Intermediate Hamiltonians for a hollow Gaussian well

In the continuum in three dimensions, H = −∇² + V(r) (ħ = 1, mass ½), with V(r) = −20r²e^(−r²). Bound the lowest level E with ℓ = 0 and with ℓ = 1, by splitting off a solvable Coulomb Hamiltonian H₀ and projecting the rest on N functions. Errors, in brackets, are relative to the binding energy.

Bounds are rounded outwards (lower ones down, upper ones up), and the Sturmians' κ and Z in the safe direction. Errors come from the printed numbers.

Write H = H₀ + W with W > 0. By Cauchy–Schwarz, W ≥ Σ|i⟩(B⁻¹)ᵢⱼ⟨j| for any N functions, where Bᵢⱼ = ⟨i|1/W|j⟩. Bazley takes H₀'s lowest eigenstates, so the levels are bounded below by those of an N×N matrix, but capped at the first level of H₀ that is left out. Ritz's upper bound uses ⟨i|W|j⟩ in place of B⁻¹. Integrals and eigenvalues are enclosed in interval arithmetic, and errors are measured from the middle of a validated node count's interval. The tables give that matrix's lowest eigenvalue, the cap, and the resulting bounds.

For ℓ = 0, −3.98014 < E < −3.98013. The base potential −8.7/r leaves W = 8.7/r − 20r²e^(−r²). H₀'s levels begin −18.9225, −4.730625 and −2.1025, and its first two reduced radial functions are r e^(−87r/20) and (1 − 87r/40)r e^(−87r/40). In the first, ⟨1/W⟩ ≈ 0.0665036, whose inverse 15.0368 replaces ⟨W⟩ ≈ 35.5955. For N = 2, with normalized functions, B ≈ [[0.0665036, −0.112290], [−0.112290, 0.912568]] and B⁻¹ ≈ [[18.9802, 2.33548], [2.33548, 1.38319]].
N | matrix's lowest | cap | lower | Ritz
1 | −3.8857 | −4.730625 | −4.74 (19%) | 16.7 (520%)
2 | −4.535 | −2.1025 | −4.54 (14%) | −3.79 (4.8%)
3 | −4.416 | −7569/6400 | −4.42 (11%) | −3.886 (2.4%)
4 | −4.375 | −0.7569 | −4.38 (10%) | −3.907 (1.8%)
6 | −4.347 | −0.386173 | −4.35 (9.3%) | −3.920 (1.5%)
The cap sets the lower bound on E at N = 1.

The deeper base −28/r, tuned for N = 6, has the levels −196, −49 and −196/9. In its lowest state, ⟨1/W⟩ ≈ 0.00384066, whose inverse 260.372 replaces ⟨W⟩ ≈ 391.705. For N = 2, with normalized functions, B ≈ [[0.003840656, −0.001471364], [−0.001471364, 0.01667538]] and B⁻¹ ≈ [[269.482, 23.7779], [23.7779, 62.0667]].
N | matrix's lowest | cap | lower | Ritz
1 | 64.37 | −49 | −49.0 (1130%) | 196 (5020%)
2 | 4.831 | −196/9 | −21.8 (448%) | 9.5 (339%)
3 | −3.596 | −49/4 | −12.25 (208%) | −2.85 (28%)
4 | −3.9936 | −7.84 | −7.84 (97%) | −3.86 (3.0%)
6 | −4.0019 | −4 | −4.002 (0.55%) | −3.929 (1.3%)
The cap sets the lower bound on E at N = 1, 2, 3 and 4.

Bound Coulomb states are not complete, but the Sturmians Sₙ, which are r e^(−κr) times Laguerre polynomials orthonormal in the weight 1/r, are. With a base −Z/r, they make H₀ + κ² diagonal, with entries 2κ(n + 1) − Z for n = 0, 1, …. Projecting W on Sₙ/r then proves E ≥ −κ² if that diagonal plus B⁻¹ is positive, and no omitted entry is negative. Any Z ≥ 8.2 keeps W positive, and Z is taken about as large as the omitted entries allow. The Ritz column uses its own κ, at which −κ² is its result. For N = 1, κ = 2.19 and Z = 8.73 give the entries −4.35 and 0.03, and B⁻¹ ≈ 4.35944 lifts the first to 0.0094. For N = 2, κ = 2.051 and Z = 12.2 give the entries −8.098, −3.996 and 0.106. Then B ≈ [[0.11050335, −0.035983719], [−0.035983719, 0.15052249]], and the sum [[1.715434, 2.345987], [2.345987, 3.208354]] has determinant 0.000065.
N | κ | Z | lower | Sturmian Ritz | time
1 | 2.19 | 8.73 | −4.80 (21%) | −2.40 (40%) | 0.1 s
2 | 2.051 | 12.2 | −4.21 (5.8%) | −3.68 (7.5%) | 0.3 s
3 | 2.011 | 16 | −4.045 (1.6%) | −3.72 (6.5%) | 0.4 s
4 | 2.0003 | 20 | −4.002 (0.55%) | −3.87 (2.8%) | 0.6 s
6 | 1.9966 | 27 | −3.9865 (0.16%) | −3.952 (0.71%) | 1.1 s
From below, six Sturmians beat the best result with six bound states.

For ℓ = 1, −2.0510 < E < −2.0509. With the base −8.7/r, H₀'s levels begin −4.730625, −2.1025 and −7569/6400, and its first two reduced radial functions are r²e^(−87r/40) and (1 − 29r/40)r²e^(−29r/20). In the first, ⟨1/W⟩ ≈ 0.784467, whose inverse 1.27475 replaces ⟨W⟩ ≈ 4.18926. For N = 2, with normalized functions, B ≈ [[0.784467, 0.0270765], [0.0270765, 0.381866]] and B⁻¹ ≈ [[1.27788, −0.0906089], [−0.0906089, 2.62514]].
N | matrix's lowest | cap | lower | Ritz
1 | −3.456 | −2.1025 | −3.46 (69%) | −0.54 (74%)
2 | −3.455 | −7569/6400 | −3.46 (69%) | −1.08 (47%)
3 | −3.454 | −0.7569 | −3.46 (69%) | −1.17 (43%)
4 | −3.454 | −0.525625 | −3.46 (69%) | −1.21 (41%)
6 | −3.452 | −0.295664 | −3.46 (69%) | −1.25 (39%)

The deeper base −16/r, tuned for N = 6, has the levels −16, −64/9 and −4. In its lowest state, ⟨1/W⟩ ≈ 0.0563363, whose inverse 17.7505 replaces ⟨W⟩ ≈ 27.3975. For N = 2, with normalized functions, B ≈ [[0.0563363, −0.0290584], [−0.0290584, 0.143840]] and B⁻¹ ≈ [[19.8153, 4.00307], [4.00307, 7.76087]].
N | matrix's lowest | cap | lower | Ritz
1 | 1.751 | −64/9 | −7.12 (247%) | 11.4 (656%)
2 | −2.0721 | −4 | −4.00 (95%) | −1.986 (3.2%)
3 | −2.0800 | −2.56 | −2.56 (25%) | −2.013 (1.9%)
4 | −2.0809 | −16/9 | −2.081 (1.5%) | −2.024 (1.3%)
6 | −2.0803 | −1 | −2.081 (1.5%) | −2.029 (1.1%)
The cap sets the lower bound on E at N = 1, 2 and 3.

With Sturmians, the entries are 2κ(n + 2) − Z. For N = 1, κ = 1.64 and Z = 9.7 give the entries −3.14 and 0.14, and B⁻¹ ≈ 3.16862 lifts the first to 0.029. For N = 2, κ = 1.509 and Z = 12 give the entries −5.964, −2.946 and 0.072. Then B ≈ [[0.16687146, 0.013012238], [0.013012238, 0.10474257]], and the sum [[0.0872563, −0.751752], [−0.751752, 6.69461]] has determinant 0.019.
N | κ | Z | lower | Sturmian Ritz | time
1 | 1.64 | 9.7 | −2.69 (31%) | none found | 50 ms
2 | 1.509 | 12 | −2.28 (11%) | −1.63 (21%) | 0.2 s
3 | 1.462 | 14.6 | −2.138 (4.2%) | −1.66 (19%) | 0.3 s
4 | 1.448 | 17.3 | −2.097 (2.2%) | −1.90 (7.4%) | 0.4 s
6 | 1.4383 | 22 | −2.069 (0.88%) | −1.999 (2.5%) | 0.7 s
From below, six Sturmians beat the best result with six bound states.